Ising chain, with J₁, J₂, J₄, K and h

An infinite chain has spins σ = ±1. The energy is the sum over i of w = J₁σᵢ₋₁σᵢ + J₂σᵢ₋₂σᵢ + J₄σᵢ₋₄σᵢ + Kσᵢ₋₄σᵢ₋₂σᵢ − hσᵢ. Bound the least energy per site, E₀, over all sequences, for (J₁, J₂, J₄, K, h) = (7, 2, 8, −6, 4) and (1, 2, 1, −3, 1).

A sequence is a walk v → v′ on 16 states, the last four symbols, and w(x) is the cost of appending x. For any function u, u(v′) − u(v) telescopes, so E₀ ≥ min [w + u(v′) − u(v)] over all steps. Any cycle's mean cost is an upper bound, and the best u reaches the minimum mean cycle.

For (7, 2, 8, −6, 4), no step is cheaper than appending + to −+−−, so E₀ ≥ −7 − 2 − 8 − 6 − 4 = −27. Howard's policy iteration chooses one step p from each state, at first the cheapest. It keeps the best cycle, reroutes the states that miss it, and solves u(v) = w − (cycle mean) + u(v′) along p. The next round takes the steps of least w + u(v′). The table gives each round's p, after rerouting, and its u.

v | w(+) | w(−) | p₁ | u₁ | p₂ | u₂
++++ | 7 | −7 | − | 36/5 | − | 9
+++− | −7 | 7 | + | 18/5 | + | 9/2
++−+ | 15 | −15 | − | 0 | − | 0
++−− | 1 | −1 | − | 38/5 | − | 13
+−++ | 7 | −7 | − | 16/5 | − | 5
+−+− | −7 | 7 | + | 22/5 | − | 7/2
+−−+ | 15 | −15 | − | −4 | − | 1/2
+−−− | 1 | −1 | − | −2 | − | 5/2
−+++ | 3 | −3 | − | 56/5 | − | 13
−++− | −11 | 11 | + | −2/5 | + | 1/2
−+−+ | −13 | 13 | + | 4/5 | + | 7/2
−+−− | −27 | 27 | + | −102/5 | + | −15
−−++ | 3 | −3 | − | 36/5 | − | 9
−−+− | −11 | 11 | + | 2/5 | + | 4
−−−+ | −13 | 13 | + | 24/5 | + | 15/2
−−−− | −27 | 27 | + | −58/5 | + | −8

Gaps are relative to the full range of the energy per site, from the minimum to the maximum mean cycle, 77/2.
Round 1: repeating (−++−+) gives E₀ ≤ −53/5. The worst step, +−+− → −+−−, gives E₀ ≥ 7 − 102/5 − 22/5 = −89/5, a gap of 19%.
Round 2: repeating (−−+−++−+) gives E₀ ≤ −23/2. Take u = u₂. Then no excess Δ = w + u(v′) − u(v) + 23/2 is negative:

v | u | Δ(+) | Δ(−)
++++ | 9 | 37/2 | 0
+++− | 9/2 | 0 | 27
++−+ | 0 | 63/2 | 0
++−− | 13 | 0 | 0
+−++ | 5 | 53/2 | 0
+−+− | 7/2 | 9/2 | 0
+−−+ | 1/2 | 35 | 0
+−−− | 5/2 | 35/2 | 0
−+++ | 13 | 21/2 | 0
−++− | 1/2 | 0 | 35
−+−+ | 7/2 | 0 | 49/2
−+−− | −15 | 0 | 56
−−++ | 9 | 37/2 | 0
−−+− | 4 | 0 | 7/2
−−−+ | 15/2 | 0 | 21
−−−− | −8 | 0 | 77/2

Δ vanishes along −−+− → −+−+ → +−++ → −++− → ++−+ → +−+− → −+−− → +−−+ → −−+−, which repeats (++−+−−+−), so E₀ = (−J₁ − 2J₄)/2 = −23/2. No other cycle ties. A cheapest fault, …(++−+−−+−) −+− (++−+−−+−)…, pays 7/2 on −−+− → −+−−. Now vary J₂ alone. As E₀ is concave, certificates at the crossings and limits (not shown) prove the whole table.

a ground state | E₀ | range
(+−) | 1 + J₂ | J₂ ≤ −15
(++−+−) | (J₂ − 55)/5 | −15 ≤ J₂ ≤ −5/2
(++−+−−+−) | −23/2 | −5/2 ≤ J₂ ≤ 11/2
(+−−) | (−29 − J₂)/3 | 11/2 ≤ J₂ ≤ 53/2
(++−−) | 8 − J₂ | J₂ ≥ 53/2

For (1, 2, 1, −3, 1), no step is cheaper than appending + to −+−−, so E₀ ≥ −1 − 2 − 1 − 3 − 1 = −8.

v | w(+) | w(−) | p₁ | u₁ | p₂ | u₂
++++ | 0 | 0 | − | 10 | − | 10
+++− | −2 | 2 | + | 6 | + | 6
++−+ | 2 | −2 | − | 4 | − | 4
++−− | 0 | 0 | + | 4 | + | 4
+−++ | 0 | 0 | + | 10 | + | 10
+−+− | −2 | 2 | − | 2 | − | 2
+−−+ | 2 | −2 | − | 0 | − | 0
+−−− | 0 | 0 | + | 8 | − | 4
−+++ | 4 | −4 | − | 6 | − | 6
−++− | 2 | −2 | − | 6 | − | 6
−+−+ | −6 | 6 | + | 8 | + | 8
−+−− | −8 | 8 | + | −4 | + | −4
−−++ | 4 | −4 | − | 6 | − | 6
−−+− | 2 | −2 | − | −2 | − | −2
−−−+ | −6 | 6 | + | 4 | + | 4
−−−− | −8 | 8 | + | 0 | + | 0

Gaps are relative to the full range, 12.
Round 1: repeating (−−+) gives E₀ ≤ −4. The worst step, +−−− → −−−−, gives E₀ ≥ −8, a gap of 33%.
Round 2: repeating (−−+) gives E₀ ≤ −4. Take u = u₂. Then no excess Δ = w + u(v′) − u(v) + 4 is negative:

v | u | Δ(+) | Δ(−)
++++ | 10 | 4 | 0
+++− | 6 | 0 | 4
++−+ | 4 | 12 | 0
++−− | 4 | 0 | 4
+−++ | 10 | 0 | 0
+−+− | 2 | 8 | 0
+−−+ | 0 | 12 | 0
+−−− | 4 | 4 | 0
−+++ | 6 | 12 | 0
−++− | 6 | 4 | 0
−+−+ | 8 | 0 | 4
−+−− | −4 | 0 | 20
−−++ | 6 | 8 | 0
−−+− | −2 | 16 | 0
−−−+ | 4 | 0 | 4
−−−− | 0 | 0 | 12

Δ vanishes along −+−− → +−−+ → −−+− → −+−−, which repeats (+−−), so E₀ = (3K + h − J₁ − J₂ − J₄)/3 = −4. No other cycle ties. A cheapest fault, …(+−−) ++−−+−− (+−−)…, pays 12 on +−−+ → −−++. Now vary h ≥ 0 alone.

a ground state | E₀ | range
(+−−) | (h − 13)/3 | 0 ≤ h ≤ 3
(+++−+−) | (−7 − h)/3 | 3 ≤ h ≤ 5
(+) | 1 − h | h ≥ 5